Two coupled potential curves

(a) A particle on the line with two internal states has H = −d²/dx² + [[V₁, C], [C, V₂]] (ħ²/2m = 1), with V₁ = x² + x, V₂ = 9x² and C = x. Enclose its lowest energy E₀.
(b) As in (a), with V₂ = 9x² + 1.

Bounds are rounded outwards (lower ones down, upper ones up). Gaps and percentages come from the rounded numbers as printed.

(a) Each channel obeys −d²/dx² ≥ W′ − W² with a W of its own. So with Uᵢ = Vᵢ + Wᵢ′ − Wᵢ², H ≥ E if U₁ > E and (U₁ − E)(U₂ − E) ≥ C² everywhere.

Take W₁ = W₂ = x + 1/2, and E = 7/12. Then
  U₁ − E = 1/6
  U₂ − E = 8x² − x + 1/6
  (U₁ − E)(U₂ − E) − C² = x²/3 − x/6 + 1/36 = (1/3)(x − 1/4)² + 1/144
so E₀ ≥ 7/12 > 0.583.

Take W₁ = x + 1/2 and W₂ = x, and E = 61/100. Then
  U₁ − E = 7/50
  U₂ − E = 8x² + 39/100
  (U₁ − E)(U₂ − E) − C² = 3x²/25 + 273/5000
so E₀ ≥ 61/100 = 0.61.

Upper bound. Put exp(−a(x − bᵢ)²/2) in channel i, with overlap exp(−a(b₁ − b₂)²/4). For a = 1, b₁ = −1/2 and b₂ = −1/2, the channels' energies are 1/2 + 1/2 − 1/4 = 3/4 and 1/2 + 9/2 + 9/4 = 29/4, and their coupling is −1/2. So E₀ ≤ 4 − √((13/4)² + 1/4) = 4 − √173/4 < 0.712.

So 0.610 ≤ E₀ ≤ 0.712, a gap of 9.8% of the height above the lower adiabatic curve's minimum (1.04). Numerically (uncertified) E₀ ≈ 0.6891. On the same scale the lower bounds 0.583 and 0.610 miss it by 10% and 7.6%, and the upper by 2.2%.

(b) Take W₁ = x + 1/2 and W₂ = x/2 + 1/4, and E = 5/8. Then
  U₁ − E = 1/8
  U₂ − E = 35x²/4 − x/4 + 13/16
  (U₁ − E)(U₂ − E) − C² = 3x²/32 − x/32 + 13/128 = (3/32)(x − 1/6)² + 19/192
so E₀ ≥ 5/8 = 0.625.

For a = 1, b₁ = −1/2 and b₂ = −1, the channels' energies are 1/2 + 1/2 − 1/4 = 3/4 and 1/2 + 9/2 + 10 = 15, and their coupling is −3e^(−1/16)/4. So E₀ ≤ 63/8 − √((57/8)² + 9e^(−1/8)/16) < 0.716.

So 0.625 ≤ E₀ ≤ 0.716, a gap of 8.9% of the height above the lower adiabatic curve's minimum (1.02). Numerically (uncertified) E₀ ≈ 0.6954. On the same scale the lower bound misses it by 6.9%, and the upper by 2.0%.